The saturation field of the Hubbard model with correlated hopping on the honeycomb lattice with second-neighbour bonds

Spin-½ electrons move on an infinite two-dimensional lattice with sites A and B in each cell. Each cell's bonds, with the far end's cell offset in brackets, are of two types:
  α (first neighbours): A–B, B–A(1,0), B–A(0,1), with t = 1, κ = 0.2
  β (second neighbours): A–A(1,0), B–B(1,0), A–A(0,1), B–B(0,1), A–A(1,−1), B–B(1,−1), with t = −0.5, κ = −0.1
Each site has nine bonds.

  H = Σ_bonds [−t T_ij + κ(X_ij + X_ji)] + Σ_sites U d_i,

with T_ij = Σ_σ (c†_iσ c_jσ + h.c.), n_i = n_i↑ + n_i↓, d_i = n_i↑ n_i↓ and X_ij = Σ_σ (c†_iσ c_jσ + h.c.) n_i,−σ. Here U = 4. There is n = 1 electron per site. A field adds −ω times the total Sᶻ. What is the least ω = ω_c at which the state with all spins up is a ground state?

Bounds are rounded outwards (lower ones down, upper ones up), and Lanczos's values of Δ up; a tiny safety margin can shift even round values. Percentages come from the printed bounds.

A lower bound on ω_c. The polarized state cannot hop, and is an eigenstate of H with energy 0 per site. If one flipped spin changes H by Δ, a dilute gas of them wins for ω < −Δ. Apply S⁻_A − S⁻_B, summed over the cells R with phase exp(ik·R) at k = (0, π). Lanczos's recursion from this state has the diagonal elements 0, 53/15, 34768/10563, ≈2.8585, ≈3.5661 and squared couplings 7.68, 3521/225, ≈8.4435, ≈11.637. Numbers marked ≈ are rounded from exact fractions, which the later steps use. Two vectors give Δ = 53/30 − √(2809/900 + 7.68) ≤ −1.5198, and further ones −2.4057, −2.7363 and −2.9202.
A larger basis has every configuration, up to translation, that H reaches in a few steps from a flip within one site. With 128 of them, the lowest Δ is about −2.083 at k = (0, 0), −2.653 at (0, π/2), −2.947 at (0, π), −2.754 at (π/3, −π/3), −2.700 at (2π/3, −2π/3), −2.839 at (2π/3, 2π/3) and −2.916 at (π, π/2). At k = (0, π) the proved bounds are:
steps | configurations | ω_c is at least
1 | 20 | 1.8873
2 | 62 | 2.6672
3 | 128 | 2.9467
4 | 218 | 3.0661
6 | 470 | 3.1571
8 | 818 | 3.1878
The flip can also fall apart. A hole at k = (0, 0) changes H by at most −6.0000, and a distant down electron at k = (0, π) by at most 2.8000, so ω_c ≥ 3.2, which is better.

An upper bound. Spread the terms of one cell of H − ωSᶻ − μ Σ n_i over equivalent places in a cluster operator h, or in several (I, II, …). The whole is then a positive sum of symmetric copies of these, so if all spins up is lowest in each, it is an exact ground state. The table has the least ω for which this was proved, with each type of term's total shared equally and with the shares optimized. In equal sharing, each of several clusters counts once for every symmetric copy that it has per cell. All sites are equivalent. Sites are named by position, so B10 is site B of cell (1,0).
row | sites | bonds | equal weights | optimized | excess over 3.2 | seconds
(a) | A00 B00; A00 A01 | 1α; 1β | 12.539 | 7.807 | 144% | 0.1
(b) | A00 B00 A01 | 2α 1β | 6.501 | 5.364 | 68% | 0.1
(c) | A00 B00 A01 A10 | 3α 3β | 4.190 | 4.190 | 31% | 0.1
(d) | A01 B01 A10 B10 A11 | 4α 4β | 5.174 | 4.684 | 46% | 0.4
(e) | A00 B00 A01 B01 A10 | 4α 4β | 4.969 | 4.070 | 27% | 0.5
(f) | B00 A01 B01 A10 B10 A11 | 6α 6β | 4.568 | 4.568 | 43% | 0.6
(g) | A01 B01 A02 B10 A11 B11 | 5α 6β | 4.937 | 3.935 | 23% | 1
(h) | A00 B00 A01 B01 A10 B10 A11 | 7α 8β | 4.524 | 3.923 | 23% | 4
(i) | A01 B01 A02 B02 B10 A11 B11 | 6α 8β | 4.898 | 3.865 | 21% | 4

Row (a), with sites numbered from 1 as listed, has bonds α 12 in I and β 12 in II. At ω = 7.81 and μ = 2.9, take
  h on I = −3 T_12 + 1.2(X_12 + X_21)/2 + 4(d_1 + d_2)/2 − 2.177(n_1 + n_2)/2 − 7.809(Sᶻ_1 + Sᶻ_2)/2.
  h on II = 3 T_12 − 1.2(X_12 + X_21)/2 + 4(d_1 + d_2)/2 − 3.623(n_1 + n_2)/2 − 7.811(Sᶻ_1 + Sᶻ_2)/2.
All spins up has −6.0815 and −7.5285. With Sᶻ lower by ½, 1, 3/2, … the lowest levels exceed that by about 0.04, 0.001, 3.95, 7.81 on I; 0.34, 0.002, 4.25, 7.81 on II. So ω_c ≤ 7.81. The table's 7.807 has a separate certificate, not shown, with less rounded coefficients.

Row (b) has bonds α 12 23, β 13. At ω = 5.37 and μ = 3.492, take
  h = −3(T_12 + T_23)/2 + 3 T_13 + 0.653(X_12 + X_32)/2 + 0.547(X_21 + X_23)/2 − 1.2(X_13 + X_31)/2 + 7.748(d_1 + d_3)/2 + 0.252 d_2 − 5.957(n_1 + n_3)/2 − 1.027 n_2 − 8.514(Sᶻ_1 + Sᶻ_3)/2 − 2.226 Sᶻ_2.
All spins up has −12.354. The levels exceed that by about 0.002, 0.004, 0.14, 2.57, 7.26, 10.74. So ω_c ≤ 5.37. The table's 5.364 has a separate certificate.

Row (c) has bonds α 12 23 24, β 13 14 34. At ω = 4.19 and μ = 4.019, take
  h = −3(T_12 + T_23 + T_24)/3 + 3(T_13 + T_14 + T_34)/3 + 0.6(X_12 + X_32 + X_42)/3 + 0.6(X_21 + X_23 + X_24)/3 − 1.2(X_13 + X_14 + X_31 + X_34 + X_41 + X_43)/6 + 6(d_1 + d_3 + d_4)/3 + 2 d_2 − 6.029(n_1 + n_3 + n_4)/3 − 2.009 n_2 − 6.285(Sᶻ_1 + Sᶻ_3 + Sᶻ_4)/3 − 2.095 Sᶻ_2.
All spins up has −12.228. The levels exceed that by about 0.06, 0.0002, 0.17, 0.43, 2.27, 4.19, 6.34, 8.38. So ω_c ≤ 4.19.

Row (g) has bonds α 12 23 25 45 56, β 13 15 24 26 35 46. At ω = 3.94 and μ = 4.167, take
  h = −2.243(T_12 + T_23 + T_45 + T_56)/4 − 0.757 T_25 + 0.728(T_13 + T_46)/2 + 2.272(T_15 + T_24 + T_26 + T_35)/4 + 0.563(X_12 + X_32 + X_45 + X_65)/4 + 0.563(X_21 + X_23 + X_54 + X_56)/4 + 0.074(X_25 + X_52)/2 − 0.08(X_13 + X_31 + X_46 + X_64)/4 − 0.554(X_15 + X_35 + X_42 + X_62)/4 − 0.566(X_24 + X_26 + X_51 + X_53)/4 + 3.483(d_1 + d_3 + d_4 + d_6)/4 + 4.517(d_2 + d_5)/2 − 3.824(n_1 + n_3 + n_4 + n_6)/4 − 4.51(n_2 + n_5)/2 − 3.975(Sᶻ_1 + Sᶻ_3 + Sᶻ_4 + Sᶻ_6)/4 − 3.905(Sᶻ_2 + Sᶻ_5)/2.
All spins up has −12.274. The levels exceed that by about 0.04, 0.001, 0.02, 0.09, 0.23, 0.59, 1.19, 2.06, 2.94, 4.35, 6.22, 7.88. So ω_c ≤ 3.94. The table's 3.935 has a separate certificate.

Row (i) is best, and equal weights reach only 4.19. Result: 3.2 ≤ ω_c ≤ 3.865. So no larger complex can lie more than 0.665 per flip below the best of the trial states. The upper bound comes from row (i), by a separate certificate that is not shown.